A wire network of eight cells at flux 3/8 per square

1 1 1 ·
1 1 1 ·
2 3 1 4
5 6 7 8

Equal digits mark the unit squares of one cell, and thin wires follow the cells' outlines. With f = 3/8 flux quanta per square, bound the lowest eigenvalue λ of (−i d/ds − a)², where a is the vector potential along a wire and junctions are Kirchhoff. In a superconductor, λ sets the Little–Parks shift of Tc.

Bounds are rounded outwards (lower ones down, upper ones up). Percentages come from the printed bounds.

From the picture's lower left corner, the junctions are at A(0, 2), B(1, 2), C(3, 2), D(0, 1), E(1, 1), F(2, 1), G(3, 1), H(4, 1), I(1, 0), J(2, 0), K(3, 0). A ring of length P whose flux is δ from an integer costs at least (2πδ/P)². Share out each wire's kinetic energy among rings:

cells enclosed | wires | P | flux | level | share | share×level ≥
2 | AB AD BE DE | 4 | 3/8 | 9π²/256 | 1/6 | 0.0578
3 | BE BF EF | 4 | 3/8 | 9π²/256 | 1/6 | 0.0578
4 | CG CH GH | 4 | 3/8 | 9π²/256 | 1/6 | 0.0578
5 | DE DI EI | 4 | 3/8 | 9π²/256 | 1/6 | 0.0578
7 | FG FJ GK JK | 4 | 3/8 | 9π²/256 | 1/6 | 0.0578
8 | GH GK HK | 4 | 3/8 | 9π²/256 | 1/6 | 0.0578
1, 2, 3, 4, 5, 6 | AC AD CH DI FG FJ GH IJ | 16 | 9/2 | π²/256 | 1/6 | 0.0064
1, 2, 3, 5, 6, 7 | AC AD CG DI GK IJ JK | 14 | 9/2 | π²/196 | 2/3 | 0.0335
1, 3, 4, 6, 7, 8 | AB AC BE CH EI HK IJ JK | 16 | 9/2 | π²/256 | 1/6 | 0.0064

No wire's shares may exceed 1 in all, and each wire collects share×level from every ring through it. The phase θ is for later.

wire | cells beside it | ℓ | θ = 2πf∫x dy | share used | cost per probability
AB | 1, 2 | 1 | 0 | 1/3 | 0.0578 + 0.0064 = 0.0642
AC | 1 | 7 | −9π/2 | 1 | 0.0064 + 0.0335 + 0.0064 = 0.0463
AD | 2 | 1 | 0 | 1 | 0.0578 + 0.0064 + 0.0335 = 0.0977
BE | 2, 3 | 1 | −3π/4 | 1/2 | 0.0578 + 0.0578 + 0.0064 = 0.1220
BF | 1, 3 | 2 | −3π/2 | 1/6 | 0.0578
CG | 1, 4 | 1 | −9π/4 | 5/6 | 0.0578 + 0.0335 = 0.0913
CH | 4 | 2 | −3π | 1/2 | 0.0578 + 0.0064 + 0.0064 = 0.0706
DE | 2, 5 | 1 | 0 | 1/3 | 0.0578 + 0.0578 = 0.1156
DI | 5 | 2 | 0 | 1 | 0.0578 + 0.0064 + 0.0335 = 0.0977
EF | 3, 6 | 1 | 0 | 1/6 | 0.0578
EI | 5, 6 | 1 | −3π/4 | 1/3 | 0.0578 + 0.0064 = 0.0642
FG | 1, 7 | 1 | 0 | 1/3 | 0.0578 + 0.0064 = 0.0642
FJ | 6, 7 | 1 | −3π/2 | 1/3 | 0.0578 + 0.0064 = 0.0642
GH | 4, 8 | 1 | 0 | 1/2 | 0.0578 + 0.0578 + 0.0064 = 0.1220
GK | 7, 8 | 1 | −9π/4 | 1 | 0.0578 + 0.0578 + 0.0335 = 0.1491
HK | 8 | 2 | −3π | 1/3 | 0.0578 + 0.0064 = 0.0642
IJ | 6 | 1 | 0 | 1 | 0.0064 + 0.0335 + 0.0064 = 0.0463
JK | 7 | 1 | 0 | 1 | 0.0578 + 0.0335 + 0.0064 = 0.0977

The cheapest wire bounds the whole, so λ ≥ 0.0463, set by AC and IJ. From above, London's trial state has constant modulus. If its phase winds (3, 0, 0, 0, 0, 1, 0, 1) times around the cells, its loop currents 2πj obey Kirchhoff's equations, with lengths as resistances and winding − flux as the source:

12j₁ − j₂ − 2j₃ − j₄ − j₇ = 3 − 21/8
−j₁ + 4j₂ − j₃ − j₅ = −3/8
−2j₁ − j₂ + 4j₃ − j₆ = −3/8
−j₁ + 4j₄ − j₈ = −3/8
−j₂ + 4j₅ − j₆ = −3/8
−j₃ − j₅ + 4j₆ − j₇ = 1 − 3/8
−j₁ − j₆ + 4j₇ − j₈ = −3/8
−j₄ − j₇ + 4j₈ = 1 − 3/8

Thus j ≈ (−0.00901, −0.15167, −0.11358, −0.06346, −0.10907, 0.09037, −0.04087, 0.13017), and Σj×(right side) ≈ 0.31395. Times 4π², over the total length 28, this gives λ ≤ 0.4427. The windings (3, 1, 0, 0, 0, 1, 0, 1) give the next-lowest value, 0.4604.

Solving on each wire gives an exact count. The levels below k² number Σ⌊kℓ/π⌋ plus the negative pivots of the Hermitian matrix with diagonal Σ cot kℓ and off-diagonals −Σexp(iθ)/sin kℓ.

Here every kℓ is below π, so only the pivots count.

k | pivots, A to K | count
0.3494 | 4.29, 4.69, 1.93, 2.66, 7.30, 8.11, 3.46, 1.12, 3.80, 4.87, 0.424 | 0
0.3495 | 4.29, 4.69, 1.92, 2.65, 7.29, 8.10, 3.41, 1.06, 3.67, 4.76, −0.115 | 1

The count gives 0.122080 ≤ λ ≤ 0.122151. The rings reach 38% of that upper bound, and London's exceeds it by 262%.

The three methods at this and other fields:

flux f | rings' bound, best shares | λ | London's bound | windings
1/12 | 0.0220 | 0.0405 to 0.0406 | 0.0421 | (1, 0, 0, 0, 0, 0, 0, 0)
1/6 | 0.0592 | 0.101 to 0.102 | 0.169 | (2, 0, 0, 0, 0, 0, 0, 0)
1/4 | 0.0503 | 0.111 to 0.112 | 0.306 | (2, 0, 0, 0, 0, 1, 0, 0)
1/3 | 0.0291 | 0.120 to 0.121 | 0.404 | (3, 0, 0, 0, 0, 1, 0, 0)
3/8 | 0.0478 | 0.122080 to 0.122151 | 0.443 | (3, 0, 0, 0, 0, 1, 0, 1)
5/12 | 0.0343 | 0.120 to 0.121 | 0.414 | (3, 1, 0, 0, 0, 1, 0, 1)
1/2 | 0.0655 | 0.122 to 0.123 | 0.423 | (4, 1, 0, 0, 0, 1, 0, 1)